Ground-state positivity for five Pauli strings on four qubits

Each site has a spin ½ with Pauli matrices X, Y, Z, and a string is a product of these. Without a trial state, bound ⟨O⟩ from below in every ground state, for
  (a) H = 3X₁ − Y₁ + 2X₃X₄ − 2Y₁Z₂X₄ + 4X₂X₃Y₄
    O = Y₁Z₂X₄
  (b) H = −X₁ − Y₁ + 4X₃X₄ − 3Y₁Z₂X₄ − X₂X₃Y₄
    O = X₂X₃Y₄
  (c) H = X₁ + 2Y₁ − 2X₃X₄ + 2Y₁Z₂X₄ − 4X₂X₃Y₄
    O = X₂X₃Y₄
  (d) H = X₁ + 2Y₁ + 3X₃X₄ + 2Y₁Z₂X₄ + 2X₂X₃Y₄
    O = −X₃X₄

Lower bounds are rounded down. Percentages come from the rounded numbers as printed.

(a) No operator A can lower a ground state's energy E₀, so ⟨A†[H, A]⟩ = ⟨A†(H − E₀)A⟩ ≥ 0. Write Re for the Hermitian part. A commutator with H has mean 0 in any eigenstate. Take
  A₁ = 7X₂ + 4iY₁Y₂X₄ − 2X₁X₂
    [H, A₁] = −24Z₁Y₂X₄ − 16X₂ − 4iZ₁X₂ − 28iY₁Y₂X₄
    Re(A₁†[H, A₁]) = −224 − 64X₁ + 8Y₁ + 308Y₁Z₂X₄ − 16X₁Z₂X₄
  i[H, Z₁Z₂X₄]/2 = 3Y₁Z₂X₄ + X₁Z₂X₄ + 2X₁, whose mean is 0
Let W = Re(A₁†[H, A₁]) + 18(i[H, Z₁Z₂X₄]/2), and compare it with O term by term:
operator | coefficient in W | in 362·O
Y₁Z₂X₄ | 308 + 18·3 = 362 | 362
X₁ | −64 + 18·2 = −28 | 0
Y₁ | 8 | 0
X₁Z₂X₄ | −16 + 18 = 2 | 0
1 | −224 | 0
So 362·O = W + 224 + 28X₁ − 8Y₁ − 2X₁Z₂X₄. As ⟨W⟩ ≥ 0 and no string's mean exceeds 1 in size, ⟨O⟩ ≥ (224 − 28 − 8 − 2)/362 = 93/181 ≥ 0.5138.

Numerically (uncertified) the least mean is 0.707, of which the bound proves 73%.

(b) Take
  A₁ = Y₃ − iZ₃X₄
    [H, A₁] = 8iZ₃X₄ − 8Y₃ − 2iX₂Z₃Y₄
    Re(A₁†[H, A₁]) = −16 − 16X₃X₄ + 2X₂X₃Y₄
  i[H, X₂Z₄]/2 = 4X₂X₃Y₄ + X₃X₄, whose mean is 0
Let W = 2Re(A₁†[H, A₁]) + 29(i[H, X₂Z₄]/2):
operator | in W | in 120·O
X₂X₃Y₄ | 2·2 + 29·4 = 120 | 120
X₃X₄ | 2·(−16) + 29 = −3 | 0
1 | 2·(−16) = −32 | 0
So 120·O = W + 32 + 3X₃X₄. Thus ⟨O⟩ ≥ (32 − 3)/120 = 29/120 ≥ 0.2416.

Numerically the least mean is 0.243, of which the bound proves over 99%.

(c) Take
  A₁ = Z₂ − iY₂X₃Y₄
    [H, A₁] = −4Y₂Z₄ + 8iY₂X₃Y₄ − 8Z₂
    Re(A₁†[H, A₁]) = −16 + 16X₂X₃Y₄ + 4X₃X₄
  i[H, X₂Z₄]/2 = −2X₂X₃Y₄ + 4X₃X₄, whose mean is 0
Let W = Re(A₁†[H, A₁]) − (i[H, X₂Z₄]/2):
operator | in W | in 18·O
X₂X₃Y₄ | 16 + 2 = 18 | 18
X₃X₄ | 4 − 4 = 0 | 0
1 | −16 | 0
So 18·O = W + 16. As ⟨W⟩ ≥ 0, ⟨O⟩ ≥ 8/9 ≥ 0.8888.

Numerically the least mean is 0.894, of which the bound proves over 99%.

(d) Take
  A₁ = 5X₂X₃Y₄ − 4iX₂Z₄
    [H, A₁] = 30iX₂Z₄ − 24X₂X₃Y₄ + 16X₃X₄
    Re(A₁†[H, A₁]) = −240 − 246X₃X₄ − 64X₂X₃Y₄
  i[H, X₂Z₄]/2 = 3X₂X₃Y₄ − 2X₃X₄, whose mean is 0
Let W = Re(A₁†[H, A₁]) + 21(i[H, X₂Z₄]/2):
operator | in W | in 288·O
X₃X₄ | −246 + 21·(−2) = −288 | −288
X₂X₃Y₄ | −64 + 21·3 = −1 | 0
1 | −240 | 0
So 288·O = W + 240 + X₂X₃Y₄. Thus ⟨O⟩ ≥ (240 − 1)/288 = 239/288 ≥ 0.8298.

Numerically the least mean is 0.832, of which the bound proves over 99%.